Glauber dynamics of a lattice gas on the anisotropic honeycomb lattice

Every site of the anisotropic honeycomb lattice (each site has 2 zigzag bonds and 1 vertical bond) has a particle (●) or none (○). A configuration's weight has a factor 1/2 per zigzag bond with both ends occupied, 0 per vertical bond with both ends occupied and 2 per particle. At rate 1 each site is redrawn given the rest. Bound the generator's least nonzero decay rate Δ, for all large periodic systems whose sides are multiples of 6 cells.

All bounds and ranges are rounded outwards (lower limits down, upper ones up). The percentage width comes from the printed bounds.

Dobrushin's bound. A one-site difference between two coupled copies heals at rate 1. It spreads to a neighbour no faster than its influence, the total variation by which it changes that neighbour's law. So Δ ≥ 1 − Σ influence. Throughout, outside neighbours are treated as independent, even if shared or adjacent, which only adds cases. A site's law, as one neighbour (the partner) changes, with one row for each value of its odds:
other neighbours | odds ●:○ without the partner | P(●) if the partner is ●, ○ | influence
zigzag bond:
zigzag ●, vertical ● | 0:1 | 0, 0 | 0
zigzag ●, vertical ○ | 1:1 | 1/3, 1/2 | 1/6
zigzag ○, vertical ○ | 2:1 | 1/2, 2/3 | 1/6
vertical bond:
zigzag ●● | 1:2 | 0, 1/3 | 1/3
zigzag ●○ | 1:1 | 0, 1/2 | 1/2
zigzag ○○ | 2:1 | 0, 2/3 | 2/3
Here 1 − (2·1/6 + 1·2/3) is 0, so it fails.

Pairs. Minus the generator is a sum H of projectors hₓ = 1 − (conditional average over site x), which commute unless adjacent, so H² ≥ H + Σ{h,h′} over bonds. Also {h,h′} ≥ −c(h + h′), with c the two sites' maximal correlation given the rest. The largest distinct values:
bond | their odds without each other | joint weights | c²
zigzag | 1:1, 1:1 | [[1,2], [2,2]] | 2²/(3·4·3·4) = 1/36
vertical | 2:1, 2:1 | [[0,2], [2,1]] | 4²/(2·3·2·3) = 4/9
So the largest c on each bond equals the largest influence, and this gains nothing on Dobrushin.

The coefficient of h may depend on the other sites, which h leaves alone. An exact check shows {h,h′} + ah + a′h′ ≥ 0 with these a, listed by the site's odds without its partner, for partner ●, ○ (a dash where h vanishes):
zigzag bond: 1:1 → 0.26, 0.12; 2:1 → 0.23, 0.09
vertical bond: 1:2 → –, 0.34; 2:1 → –, 0.67; 1:1 → –, 0.51
Over its bonds, a site's a add up to 2·0.26 + 0.34 = 0.86 amid zigzag ●●, vertical ○; 0.12 + 0.23 + 0.51 = 0.86 amid zigzag ●○, vertical ○; 2·0.09 + 0.67 = 0.85 amid zigzag ○○, vertical ○. The largest possible sum is 0.86, so Δ ≥ 0.14.

Clusters. A semidefinite program shares the products in H² among the bonds and the connected sets of k sites, so that each set's Σb{h,h′} + Σah is ≥ 0 for every boundary. Then Δ ≥ 1 − Σa, summed over the sets that contain a site.
k | shapes | boundary cases | Δ ≥ (each a constant) | Δ ≥ (each a depends on the neighbours) | unknowns in the latter | seconds
2 | 2 | 11 | none | 0.163 | 7 | 0.02
3 | 2 | 40 | 0.120 | 0.216 | 30 | 0.05
4 | 5 | 127 | 0.180 | 0.233 | 77 | 0.4
5 | 8 | 454 | 0.197 | 0.236 | 207 | 4
Without the positive products of non-neighbours, k = 5 gives 0.210.

Upper bound. Δ ≤ ⟨H²⟩/⟨H⟩ for any test function. Take Σεₓuₓ, with u = 1, 0 on ●, ○ and ε alternating in sign. With dₓ = hₓuₓ, the ratio is 1 + 2Σ_bonds Re(ε*ε′)⟨dd′⟩/Σ_sites |ε|²⟨d²⟩. Each average lies between its extremes over all boundary conditions of a surrounding patch:
patch | ⟨d²⟩ | ⟨dd′⟩ zigzag | ⟨dd′⟩ vertical | Δ ≤
6 sites (0.01 s) | 0.116 to 0.196 | 0.01 to 0.0272 | 0.0711 to 0.0889 | 0.536
10 sites (0.02 s) | 0.118 to 0.17 | 0.0102 to 0.0234 | 0.0729 to 0.0874 | 0.452
14 sites (0.04 s) | 0.12 to 0.168 | 0.0105 to 0.0194 | 0.0762 to 0.0815 | 0.422
20 sites (0.7 s) | 0.143 to 0.161 | 0.0126 to 0.0183 | 0.0774 to 0.0815 | 0.363
Per cell, the last is 1 + (−4·0.0126 − 2·0.0774)/(2·0.161). So 0.236 ≤ Δ ≤ 0.363, a width of 35% of the upper bound.